TM gap above band 4 of a rectangular photonic crystal of square rods, with plane group p2gg

Light in the plane of an infinite crystal obeys −∇²E = (2πν)² εE, for the field perpendicular to the plane, where ν is 1 over the vacuum wavelength. The cell is spanned by perpendicular vectors of lengths 1 and 1.25. With centres in fractional coordinates, ε = 6 in squares of side 0.16 (parallel to the axes) centred at (0.2, 0.35), (0.3, 0.85), (0.7, 0.15) and (0.8, 0.65); and ε = 1 elsewhere. Bound max ν₄(k) and min ν₅(k) over the Brillouin zone.

Bounds, including that on |k|, are rounded outwards (lower ones down, upper ones up). So are the percentages that bound gap/midgap, which come from the printed bounds on ν.

Wave vectors are listed in the reciprocal basis, so exp(2πi G·r) is periodic for integers G = (h, j), and |G|² = h² + 0.64j². The squares fill f = 4×0.16²/1.25 ≈ 0.08192 of the cell. So ε has mean 1.410 and Fourier coefficients 5 × f F S, where F is the product of sin x/x at x = π × side × each Cartesian component of G, and S is the mean of exp(−2πi G·r) over the centres. These are the first few, with each entry calculated from unrounded values:

G | G² | F | S | coefficient
(0, 1) | 0.64 | 0.973 | 0 | 0
(1, 0) | 1 | 0.958 | 0 | 0
(1, 1) | 1.64 | 0.933 | −0.182 | −0.069
(0, 2) | 2.56 | 0.896 | −0.309 | −0.113
(1, 2) | 3.56 | 0.858 | 0.905 | 0.318
(2, 0) | 4 | 0.840 | −0.809 | −0.278
(2, 1) | 4.64 | 0.817 | −0.476 | −0.159

Write [g] for a function's matrix in the kept plane waves. Ritz's method, with [ε], gives upper bounds. By Cauchy–Schwarz, multiplication by a positive g is at least the operator that is [1/g]⁻¹ on those waves and 0 on the rest. Apply that to g = c − ε, with a constant c > 6. The omitted waves then decouple and see ε = c. So replacing [ε] by c − [1/g]⁻¹ gives lower bounds, so long as each omitted wave has |k + G|² ≥ cν².

Symmetry and time reversal leave 1/4 of the zone, a quadrilateral with corners Γ = (0, 0), Y = (0, 1/2), X = (1/2, 0) and S = (1/2, 1/2). There |k| ≤ 0.641, so c = (least omitted |G| − 0.641)²/1.08², rounded down, serves up to ν = 1.08. Where a coarse search puts the edges:

waves | next G² | c | ν₄ at (0, 3/8) | ν₅ at (3/8, 0) | time
15 | 4 | 1.58 | ≤ 0.768, no lower bound | ≤ 0.908, no lower bound | 2 ms
47 | 11.56 | 6.52 | [0.625, 0.731] | [0.796, 0.901] | 6 ms
133 | 35.24 | 24 | [0.7134, 0.7217] | [0.8932, 0.8971] | 24 ms
353 | 89.96 | 67 | [0.7193, 0.7212] | [0.89576, 0.89651] | 0.2 s

With 353 waves, the symmetry points and corners have:

k | vacuum ν² | ν₄ | ν₅
Γ | 0, 16/25 (×2), 1 (×2) | [0.699, 0.702] | [0.920, 0.922]
Y | 4/25 (×2), 29/25 (×4) | [0.719, 0.722] | [1.010, 1.012]
X | 1/4 (×2), 0.89 (×4) | [0.664, 0.667] | [0.903, 0.905]
S | 0.41 (×4), 1.69 (×4) | [0.531, 0.533] | [0.999, 1.002]

The quadratic form is convex in k. So on a triangle, the top Ritz value in the centre's four lowest states is greatest at a corner, and bounds ν₄ from above. Five triangles give ν₄ ≤ 0.7674:

corners | its ν there
Γ, Y, (1/4, 1/4) | 0.7182, 0.7591, 0.7130
Γ, X, (1/4, 1/4) | 0.7674, 0.7164, 0.7184
(1/4, 1/4), Y, (1/4, 1/2) | 0.6993, 0.7640, 0.6717
(1/4, 1/4), (1/4, 1/2), S | 0.7200, 0.6641, 0.5483
(1/4, 1/4), X, S | 0.7098, 0.7238, 0.5660

For ν₅, take the lower-bound form, replace it by its tangent in k at the centre, and add a large penalty, of rank four, on its own four lowest states there. The least eigenvalue is then at most ν₅², and concave in k, so it's least at a corner. Five triangles give ν₅ ≥ 0.8400:

corners | its ν there
Γ, Y, (1/4, 1/4) | 0.8743, 0.9793, 0.9159
Γ, (1/4, 0), (1/4, 1/4) | 0.8850, 0.8993, 0.9006
(1/4, 0), X, (1/4, 1/4) | 0.8947, 0.8626, 0.9163
(1/4, 1/4), Y, S | 0.9230, 0.9398, 0.9551
(1/4, 1/4), X, S | 0.9170, 0.8400, 0.9682

Now bisect the worst cell repeatedly, each half keeping its parent's bound if that is better.

triangles | max ν₄ ≤ | min ν₅ ≥ | gap/midgap ≥ | time
2 + 2 | 0.7910 | 0.8071 | 2.0% | 0.1 s
5 + 5 | 0.7674 | 0.8400 | 9.0% | 0.5 s
20 + 20 | 0.7241 | 0.8932 | 20.9% | 2.0 s
80 + 80 | 0.7223 | 0.8953 | 21.3% | 8.2 s

So 0.7223 < ν < 0.8953 has no TM mode. Conversely ν₄ ≥ 0.7203 at (0, 7/16) and ν₅ ≤ 0.8961 at (13/32, 0), which encloses both edges and limits the ratio to 21.8%. Before rounding, the cutoff's uncertainty in those two levels makes up nearly all of the enclosures' combined width. Those two Ritz states hold 75% and 13% of their electric energy where ε = 6.

TE modes fill this gap: band 3 runs from below 0.609 at S to above 0.958 at Y.

With 147 waves and other sizes:

side | max ν₄ | min ν₅
0.13 | [0.778, 0.796] | [0.912, 0.918]
0.15 | [0.730, 0.746] | [0.898, 0.906]
0.17 | [0.689, 0.703] | [0.881, 0.889]
0.19 | [0.654, 0.667] | [0.859, 0.868]

Raising ε anywhere lowers every frequency, so 0.796 < ν < 0.859 stays free of TM modes even if each side errs independently by up to 0.03.